Proving the ground-state spin of a tetrahedron of two-orbital ions with seven electrons as the crystal field varies

The cluster has eight orbitals and seven electrons, with model parameters in eV:
- ions A, C and D: orbitals a and b at ε = 0; U = 2.5, J = 0.5
- ion B: orbitals a and b at ε = 0; U = 2.5, J = 0.5
Each atom has Σ εᵢnᵢ + U Σ nᵢ↑nᵢ↓, plus Kanamori's (U − 5J/2)nᵢnⱼ − 2J Sᵢ·Sⱼ + J(c†ᵢ↑c†ᵢ↓cⱼ↓cⱼ↑ + h.c.) for each pair of its orbitals. The hopping −t Σσ (c†ᵢσ cⱼσ + h.c.) has t = 0.2 for A(a)–B(a), B(a)–C(a), C(a)–D(a), A(a)–D(a), A(a)–C(a) and B(a)–D(a); t = 0.1 for A(b)–B(b), B(b)–C(b), C(b)–D(b), A(b)–D(b), A(b)–C(b) and B(b)–D(b).

Let H(λ) be this Hamiltonian with λ eV added to the levels of A(b), B(b), C(b) and D(b). E(S) is the finite model's lowest energy with seven electrons and total spin S. Which spin is lowest at each point of 0.5 ≤ λ ≤ 3?

Lower bounds are rounded down, intervals where the spin is proved are rounded inwards, and those that contain a crossing outwards. Percentages come from the printed intervals.

Values on a grid prove nothing in between, but each E is a minimum of functions linear in λ, and so is concave. It therefore lies above the chord through any two lower bounds, between their points, and below the straight line ⟨H(λ)⟩ of any one trial state, whose slope is that state's occupation of the raised orbitals. The lower bounds below come from verified Cholesky factorizations (the numbers of multiplets are 2352 for S = 1/2 and 1344 for S = 3/2; 30 s in all), and the lines from the lowest state at each point, rounded upwards.

λ | E(1/2) ≥ | line above E(1/2) | E(3/2) ≥ | line above E(3/2) | other spins ≥
0.5 | 4.1548 | 2.654 + 3.0019λ | 4.1930 | 2.6922 + 3.0019λ | 4.2687
1 | 5.6554 | 2.655 + 3.0006λ | 5.6936 | 2.6931 + 3.0006λ | 5.7692
1.2 | 6.2554 | 2.6564 + 2.9993λ | 6.2561 | 3.7867 + 2.058λ | 6.3620
1.205 | 6.2704 | 2.6565 + 2.9992λ | 6.2664 | 3.7872 + 2.0576λ | 6.3723
1.5 | 6.9133 | 3.8495 + 2.0426λ | 6.8705 | 3.8112 + 2.0396λ | 6.9765
1.6 | 7.0686 | 6.8298 + 0.1494λ | 7.0335 | 5.295 + 1.0867λ | 7.1802
1.637 | 7.0740 | 6.8443 + 0.1404λ | 7.0736 | 5.3011 + 1.0829λ | 7.2555
3 | 7.1761 | 7.0535 + 0.041λ | 8.4994 | 5.4225 + 1.0257λ | 10.0083

The lines above E(3/2) from λ = 1.205 and 1.5 meet at λ ≈ 1.33333, at a height of 6.5307. The nearest rival chord, under E(1/2), is at 6.5501 there and clears both ends too, so S = 3/2 on that whole interval. Between λ = 3 and 1.637, the chord under E(3/2) minus the line 7.0535 + 0.041λ above E(1/2) goes from 1.3229 to −0.047017, which gives S = 1/2 from 3 down to 1.684. Between λ = 1.5 and 1.6, the chord under E(1/2) minus the line 3.8112 + 2.0396λ above E(3/2) goes from 0.0427 to −0.00596, which gives S = 3/2 from 1.5 up to 1.587. The points were chosen one at a time, each near the middle of a long stretch that was still open. Using every interval's chords and the lines from its two ends, they decide this much:

point added | proved | share of the range left open
0.5 and 3 | S = 1/2 on (0.5, 0.52) and (2.22, 3) | 68%
1 | S = 1/2 on (0.5, 1.02) and (2.03, 3) | 40%
1.5 | S = 1/2 on (0.5, 1.05) and (1.74, 3); S = 3/2 on (1.42, 1.52) | 24%
1.2 | S = 1/2 on (0.5, 1.2) and (1.74, 3); S = 3/2 on (1.21, 1.52) | 9.2%
1.6 | S = 1/2 on (0.5, 1.2) and (1.64, 3); S = 3/2 on (1.207, 1.634) | 0.52%
1.205 | S = 1/2 on (0.5, 1.2005) and (1.6394, 3); S = 3/2 on (1.201, 1.6345) | 0.22%
1.637 | S = 1/2 on (0.5, 1.20059) and (1.6376, 3); S = 3/2 on (1.20096, 1.63719) | 0.031%

The doublet and the quartet cross somewhere in 1.20059 ≤ λ ≤ 1.20096. At λ = 1.2 their lines' slopes are 2.9993 and 2.058, so raising λ favours the quartet. The quartet and the doublet cross somewhere in 1.63719 ≤ λ ≤ 1.63760. At λ = 1.637 their lines' slopes are 1.0829 and 0.1404, so raising λ favours the doublet.